Bounds on the magnetization curve of the mixed-spin (1/2, 1) Heisenberg antiferromagnet on the pendant-spin pyrochlore lattice, J = (1, 1)

Spins 1/2 (A sites) and 1 (B sites) sit on the infinite pyrochlore lattice with one extra site hanging from every site. Its 3D cell has eight sites (A1 to A4, B1 to B4), and A2(0,−1,0) is A2 shifted by (0,−1,0) cells. Each cell's 16 bonds form two symmetry classes:
class 1, J₁ = 1: A1–A2, A1–A2(0,−1,0), A1–A3, A1–A3(−1,0,0), A1–A4, A1–A4(0,0,1), A2–A3, A2–A3(−1,1,0), A2–A4, A2–A4(0,1,1), A3–A4, A3–A4(1,0,1) (making a connected net)
class 2, J₂ = 1: A1–B3, A2–B2, A3–B4, A4–B1 (to the pendant sites, making dimers)
H = Σ J Sᵢ·Sⱼ − h Σ Sᶻᵢ counts each bond once, with ħ = 1. Bound the ground-state energy per site e at every h ≥ 0, and the field h* at which all spins become polarized.

Decimal bounds and ranges are rounded outwards (lower ends down, upper ends up). Gaps come from the rounded bounds.

Let c₁, c₂ be the mean of ⟨S·S⟩ over each class, and m that of ⟨Sᶻ⟩, which by site letter is m = (1/2)m(A) + (1/2)m(B). Then e = (3/2)c₁ + (1/2)c₂ − hm. A piece with total spin T has Tᶻ ≤ T, so any rising line under its levels, plotted against T, is an operator inequality in Tᶻ. Averaged over the piece's symmetry copies, it holds for these means in any state. S₁, S₂, … are a piece's spins as listed, and a sum of spins shares its letter with its quantum number.

The bond A1–A2 has levels −3/4, 1/4 at T = 0, 1, so c₁ ≥ max[−3/4, 2m(A) − 3/4].
The bond A1–B3 has levels −1, 1/2 at T = 1/2, 3/2, so c₂ ≥ max[−1, (3/2)m(A) + (3/2)m(B) − 7/4].
(a) On the triangle {A1, A2, A4}, T = S₁+S₂+S₃ gives S₁·S₂ + S₁·S₃ + S₂·S₃ = (1/2)T(T+1) − 9/8. Its lowest level for each T is −3/4, 3/4 at T = 1/2, 3/2, and Tᶻ averages to 3m(A). So
  3c₁ ≥ max[−3/4, (9/2)m(A) − 3/2].
(b) On the 5-site piece {A1, B3, A2, A3, A4}, K = S₃+S₄+S₅, L = S₂+K and T = S₁+L give 3S₁·L + S₃·S₄ + S₃·S₅ + S₄·S₅ = (3/2)T(T+1) − (3/2)L(L+1) + (1/2)K(K+1) − 9/4. Its lowest level for each T is −3, −9/2, −9/2, 9/2 at T = 0, 1, 2, 3, and Tᶻ averages to 4m(A) + m(B). So
  12c₁ + 3c₂ ≥ max[−9/2, 36m(A) + 9m(B) − 45/2].

Minimizing e under these, with c₁ ≤ 1/4, c₂ ≤ 1/2, |m(A)| ≤ 1/2 and |m(B)| ≤ 1, gives a broken line:
h | optimal c₁, c₂ | optimal m(A), m(B) | e ≥
0 to 3/8 | −1/8, −1 | 1/4, 1/4 | −11/16 − (1/4)h
3/8 to 3/2 | −1/4, −1/2 | 1/6, 2/3 | −5/8 − (5/12)h
3/2 to 6 | −1/4, 0 | 1/6, 1 | −3/8 − (7/12)h
above 6 | 1/4, 1/2 | 1/2, 1 | 5/8 − (3/4)h
As e is concave in h, and its slope is at least −3/4, only the corners need proof, each by a positive combination of the inequalities:
  h = 0: e = (1/8)c₂ + (3/8)(4c₁ + c₂) ≥ −1/8 − 9/16 = −11/16
  h = 3/8: e = (1/16)(2c₂ − 3m(A) − 3m(B)) + (3/8)(4c₁ + c₂) ≥ −7/32 − 9/16 = −25/32
  h = 3/2: e = (1/4)(2c₂ − 3m(A) − 3m(B)) + (3/2)c₁ ≥ −7/8 − 3/8 = −5/4
  h = 6: e = (9/4)(−m(B)) + (1/4)(2c₂ − 3m(A) − 3m(B)) + (3/4)(2c₁ − 3m(A)) ≥ −9/4 − 7/8 − 3/4 = −31/8

Trial states give upper bounds. In the cone state the spins have azimuth 0° at A1, 0° at A2, 180° at A3, 180° at A4, 0° at B1, 180° at B2, 180° at B3, 0° at B4 in every cell, and one polar angle θ. So e ≤ −(3/8) sin²θ + (5/8) cos²θ − (3/4)h cos θ, which is least at cos θ = (3/8)h, up to 1.
State 1 has A1, A2, B1 and B4 down and the rest up: c₁ = −1/12, c₂ = −1/2 and m = 0, so e ≤ −3/8.
State 2 has A1 and A2 down and the rest up: c₁ = −1/12, c₂ = 0 and m = 1/2, so e ≤ −1/8 − (1/2)h.
State 3 has A1 down and the rest up: c₁ = 0, c₂ = 1/4 and m = 5/8, so e ≤ 1/8 − (5/8)h.
State 4 has all spins up: c₁ = 1/4, c₂ = 1/2 and m = 3/4, so e ≤ 5/8 − (3/4)h.

The pieces are added one at a time below. Gaps are relative to 0.375, the size of the trial energy at h = 0. The last column is what the inequalities allow once e is at most the trial energy, before that is rounded.
h | e ≥ from bonds | with (a) | with (b) | e ≤ | gap | m over its saturated value
0 | −1.625 | −0.875 | −0.688 | −0.375 (state 1) | 83% | ≤ 0.78
1 | −1.875 | −1.125 | −1.042 | −0.625 (state 2) | 111% | ≤ 0.87
2 | −2.250 | −1.542 | −1.542 | −1.125 (state 3) | 111% | 0.29 to 0.92
3 | −2.750 | −2.125 | −2.125 | −1.750 (state 3) | 100% | 0.49 to 0.95
4 | −3.250 | −2.709 | −2.709 | −2.375 (state 4) | 89% | 0.60 to 1.00
5 | −3.750 | −3.292 | −3.292 | −3.125 (state 4) | 45% | 0.71 to 1.00

Above h = 6 the lower bound equals the polarized state's energy, so h* ≤ 6. The cone is lower than that state up to h = 8/3. Small tilts εu, with u = 9, −9, 0, 0, 0, 1, −1, 0 on A1, A2, A3, A4, B1, B2, B3, B4, do better. As Σ(uᵢ − uⱼ)² is 1296 and 200 by class, they change a cell's energy by ε²/2 times hΣSᵢuᵢ² − ΣJSᵢSⱼ(uᵢ − uⱼ)² = 83h − 424, which is negative for h < 424/83. So 5.108 ≤ h* ≤ 6.000.